Anticommuting sets for the transverse-field Ising model on an infinite stub chain

Each site has a spin ½ with Pauli matrices X, Y, Z, and a string is a product of these. H is the sum of h over all shifts of the site numbers by multiples of 3. Enclose the ground-state energy per cell, e₀, for
  (a) h = −2Z₁Z₂ − 2Z₁Z₃ − 2Z₃Z₄ − 2X₁ − 2X₂ − 3X₃
  (b) h = −3Z₁Z₂ − 2Z₁Z₃ − 2Z₃Z₄ − 2X₁ − 2X₂ − 5X₃
  (c) h = Z₁Z₂ + Z₁Z₃ + 4Z₃Z₄ − X₁ − 2X₂ − 2X₃

Bounds are rounded outwards (lower ones down, upper ones up). Percentages come from the rounded numbers as printed.

(a) Giving each term its own lowest eigenvalue, e₀ ≥ −13. After averaging the state over shifts, a string and its shifts have the same mean. These terms anticommute:
  Z₁Z₂ with X₁, X₂
  Z₁Z₃ with X₁, X₃
  Z₃Z₄ with X₃, X₄
A sum Σ aP of mutually anticommuting strings squares to Σ a², so it is at least −√(Σ a²). Splitting the terms into such groups,
  −2X₁ − 2Z₁Z₃ ≥ −√(4 + 4) = −2√2
  −2X₂ − 2Z₁Z₂ ≥ −√(4 + 4) = −2√2
  −3X₃ − 2Z₃Z₄ ≥ −√(9 + 4) = −√13
and e₀ ≥ −4√2 − √13 ≥ −9.2625.

Putting a = ⟨P⟩ gives Σ⟨P⟩² ≤ 1 on any such set. These inequalities can be added with weights, even where the sets overlap. The weighted sets
  1 × {Z₁Z₂, X₁}
  5 × {Z₁Z₂, X₂}
  4 × {Z₁Z₃, X₁}
  2 × {Z₁Z₃, X₃}
  6 × {Z₃Z₄, X₃}
add up to 6⟨Z₁Z₂⟩² + 6⟨Z₁Z₃⟩² + 6⟨Z₃Z₄⟩² + 5⟨X₁⟩² + 5⟨X₂⟩² + 8⟨X₃⟩² ≤ 18. By Cauchy–Schwarz, with each squared coupling divided by its coefficient in that sum,
  ⟨h⟩² ≤ 18·(4/6 + 4/6 + 4/6 + 4/5 + 4/5 + 9/8) = 1701/20,
so e₀ ≥ −9.2223.

For an upper bound, take the state (unnormalized, with Z = 1 on ↑), repeated every three sites:
  5|↑↑↑⟩ + 2|↑↑↓⟩ + |↑↓↑⟩ + |↑↓↓⟩ + 2|↓↑↑⟩ + |↓↑↓⟩ + |↓↓↑⟩ + |↓↓↓⟩ on sites 3, 4 and 5, with ⟨X₃⟩ = ⟨X₅⟩ = 14/19, ⟨Z₃⟩ = ⟨Z₃Z₄⟩ = ⟨Z₄Z₅⟩ = 12/19, ⟨X₄⟩ = 10/19, ⟨Z₄⟩ = 15/19
A term's mean is the product of its parts' means in the blocks. This gives ⟨h⟩ = −2·(12/19) − 2·(15/19)·(12/19) − 2·(12/19) − 2·(10/19) − 2·(14/19) − 3·(14/19) = −2982/361 ≤ −8.2603.

Hence −9.2223 ≤ e₀ ≤ −8.2603, a gap of 12% of the trial energy's depth below the spectrum's mean (at 0). A ring of 12 sites gives −8.444 (uncertified).

(b) Term by term, e₀ ≥ −16. Grouping the terms,
  −2X₁ − 2Z₁Z₃ ≥ −√(4 + 4) = −2√2
  −2X₂ − 3Z₁Z₂ ≥ −√(4 + 9) = −√13
  −5X₃ − 2Z₃Z₄ ≥ −√(25 + 4) = −√29
and e₀ ≥ −2√2 − √13 − √29 ≥ −11.8192.

The weighted sets
  3 × {Z₁Z₂, X₁}
  3 × {Z₁Z₂, X₂}
  4 × {Z₁Z₃, X₃}
  4 × {Z₃Z₄, X₃}
add up to 6⟨Z₁Z₂⟩² + 4⟨Z₁Z₃⟩² + 4⟨Z₃Z₄⟩² + 3⟨X₁⟩² + 3⟨X₂⟩² + 8⟨X₃⟩² ≤ 14. By Cauchy–Schwarz,
  ⟨h⟩² ≤ 14·(9/6 + 4/4 + 4/4 + 4/3 + 4/3 + 25/8) = 1561/12,
so e₀ ≥ −11.4055.

For an upper bound, start from the state with X₁ = X₂ = X₃ = 1, repeated every three sites. With c = cos θ and s = sin θ, U = exp(iθG/2) has U†PU = cP + i·sPG if P anticommutes with G. Apply U, with all its repeats, in turn for
  G = Z₁Y₂, c₁ = 4/5, s₁ = 3/5
  G = Z₁Y₃, c₂ = 24/25, s₂ = 7/25
  G = Y₃Z₄, c₃ = 24/25, s₃ = 7/25
Only products of the fixed strings have nonzero means in the starting state, so ⟨Z₁Z₂⟩ = s₁ = 3/5, ⟨Z₁Z₃⟩ = s₂c₃ = 168/625, ⟨Z₃Z₄⟩ = c₂s₃ = 168/625, ⟨X₁⟩ = c₁c₂c₃ = 2304/3125, ⟨X₂⟩ = c₁ = 4/5, ⟨X₃⟩ = c₂c₃ = 576/625. This gives ⟨h⟩ = −3·(3/5) − 2·(168/625) − 2·(168/625) − 2·(2304/3125) − 2·(4/5) − 5·(576/625) ≤ −10.5577.

Hence −11.4055 ≤ e₀ ≤ −10.5577, a gap of 8.0% of the trial energy's depth below the spectrum's mean (at 0). A ring of 12 sites gives −10.693.

(c) Term by term, e₀ ≥ −11. Grouping the terms,
  −X₁ + Z₁Z₃ ≥ −√(1 + 1) = −√2
  −2X₂ + Z₁Z₂ ≥ −√(4 + 1) = −√5
  −2X₃ + 4Z₃Z₄ ≥ −√(4 + 16) = −2√5
and e₀ ≥ −√2 − 3√5 ≥ −8.1225.

The weighted sets
  4 × {Z₁Z₂, X₂}
  2 × {Z₁Z₃, X₁}
  7 × {Z₃Z₄, X₃}
  1 × {Z₃Z₄, X₄}
add up to 4⟨Z₁Z₂⟩² + 2⟨Z₁Z₃⟩² + 8⟨Z₃Z₄⟩² + 3⟨X₁⟩² + 4⟨X₂⟩² + 7⟨X₃⟩² ≤ 14. By Cauchy–Schwarz,
  ⟨h⟩² ≤ 14·(1/4 + 1/2 + 16/8 + 1/3 + 4/4 + 4/7) = 391/6,
so e₀ ≥ −8.0726.

For an upper bound, take these blocks side by side, repeated every three sites:
  |↑⟩ + 7|↓⟩ on site 1, with ⟨X₁⟩ = 7/25, ⟨Z₁⟩ = −24/25
  3|↑⟩ + 2|↓⟩ on site 2, with ⟨X₂⟩ = 12/13, ⟨Z₂⟩ = 5/13
  5|↑⟩ + |↓⟩ on site 3, with ⟨X₃⟩ = 5/13, ⟨Z₃⟩ = 12/13
This gives ⟨h⟩ = (−24/25)·(5/13) + (−24/25)·(12/13) + 4·(12/13)·(−24/25) − 7/25 − 2·(12/13) − 2·(5/13) = −2501/325 ≤ −7.6953.

Hence −8.0726 ≤ e₀ ≤ −7.6953, a gap of 4.9% of the trial energy's depth below the spectrum's mean (at 0). A ring of 12 sites gives −7.745.